Delsarte–Yudin bounds for 13 pure states on ℂP² with the Yukawa repulsion exp(−3r)/r

N = 13 pure states of a system with 3 levels act as classical particles. Unit vectors x and y have the distance r = √(1 − |⟨x,y⟩|²). The energy E sums exp(−3r)/r over all 78 pairs, and E₀ is its minimum.

Bounds are rounded outwards (lower ones down, upper ones up). Gaps come from the printed bounds, and shares of the gap are rounded so that they add up.

Write exp(−3r)/r as f(t), with t = |⟨x,y⟩|². The zonal polynomials of ℂP² are P₁ = (3t − 1)/2, P₂ = (10t² − 8t + 1)/3, P₃ = (35t³ − 45t² + 15t − 1)/4, P₄ = (126t⁴ − 224t³ + 126t² − 24t + 1)/5, … By the addition theorem, each structure factor S_k = 1 + (2/13) Σ_pairs P_k(t) is a sum of squares. For h = Σ c_k P_k,
E = 84.5 c₀ − 6.5 h(1) + Σ_pairs (f − h) + 6.5 Σ_(k≥1) c_k S_k,
so E₀ ≥ 84.5 c₀ − 6.5 h(1) if h ≤ f and c₁, c₂, … ≥ 0.

Where should h touch f? The uniform moments are ⟨t^j⟩ = 1/3, 1/6, 1/10, … If S₁ to S_m vanished, a particle's 12 partners would have Σ t^j = 13⟨t^j⟩ − 1 = 10/3, 7/6, 3/10, … up to j = m. Rule m, the Gauss or Radau quadrature for these sums, puts w partners at each root t of a polynomial. As f's derivatives are nonnegative, its Hermite interpolant there is an h ≤ f. Each has c_k ≥ 0, and proves E₀ ≥ 6.5 Σ w f. The last column is the rule's own 1 + Σ w P_(m+1)(t), which no real configuration can make negative. All entries are calculated from the unrounded t and w.
m | polynomial | t (w) | f(t) | lower bound | S_(m+1)
1 | 18t − 5 | 5/18 (12) | 0.09192 | 7.170 | −0.80
2 | t(20t − 7) | 0 (2.48), 7/20 (9.52) | 0.04979, 0.1104 | 7.6380 | 0.95
At m = 3, 40t² + 4t − 5 has a root outside (0, 1). Rule 2 has S₄ = 2.1, S₅ = 0.0079, S₆ = 1.3, S₇ = 1.1, S₈ = 1.1, and nothing negative up to k = 14, so by duality those degrees add nothing.

For an explicit h of degree 2, round the nodes to 0, 0.35, 0.35 (doubled where h is tangent). Calculated unrounded and shown to 6 decimals, f's divided differences are
order 0: 0.049787, 0.11044, 0.11044
order 1: 0.173293, 0.290429
order 2: 0.334674
h = 0.049787 + 0.173293t + 0.334674t(t − 0.35)
= 0.049787 + 0.056157t + 0.334674t²
= 0.124285 + 0.215931 P₁ + 0.100402 P₂.
Here f − h = t(t − 0.35)² f⁽³⁾(ξ)/6 ≥ 0, h(1) = 0.440618 and E₀ ≥ 7.638.

The best of 1000 numerical descents has, numerically, 3 kinds of site (8 + 4 + 1). Its pairs lie at t = 0 (×12), 0.025 (×4), 0.289 (×24), 1/3 (×6), 0.386 (×24), 0.420 (×8), where f = 0.04979, 0.05240, 0.09444, 0.1057, 0.1218, 0.1338 (at the unrounded t). Its verified energy gives 7.6380 ≤ E₀ ≤ 7.7007. Random positions average 13.331, so the correlation energy (the amount that the upper bound saves) is 5.630. Relative to the correlation energy, the gap is 9.4% at degree 1 and 1.1% at 2.

Of the remaining gap of 0.0627, Σ (f − h) supplies 55.2% (all shares are uncertified, and from unrounded values). Here the trial's pairs are assigned to the relaxed optimum's nearest shell in t:
r | partners, relaxed | partners, trial | share of gap
0.806 | 9.52 | 9.54 | 49.0%
1.000 | 2.48 | 2.46 | 6.2%
The S_k supply 44.8%. Forbidding P_k at degree 2 adds the last column to the relative gap. A 0 means zero within the solvers' tolerance.
k | c_k | relaxed S_k | trial S_k | share of gap | loss
1 | 0.216 | 0 | 0.00015 | 0.3% | 67%
2 | 0.100 | 0 | 0.043 | 44.5% | 8.3%

No slack term can exceed the gap, so a ground state has every r ≥ 0.58 (by interval bounds on the last f − h; the trial's least is 0.761) and S₁ ≤ 0.0627/(6.5c₁) ≤ 0.045.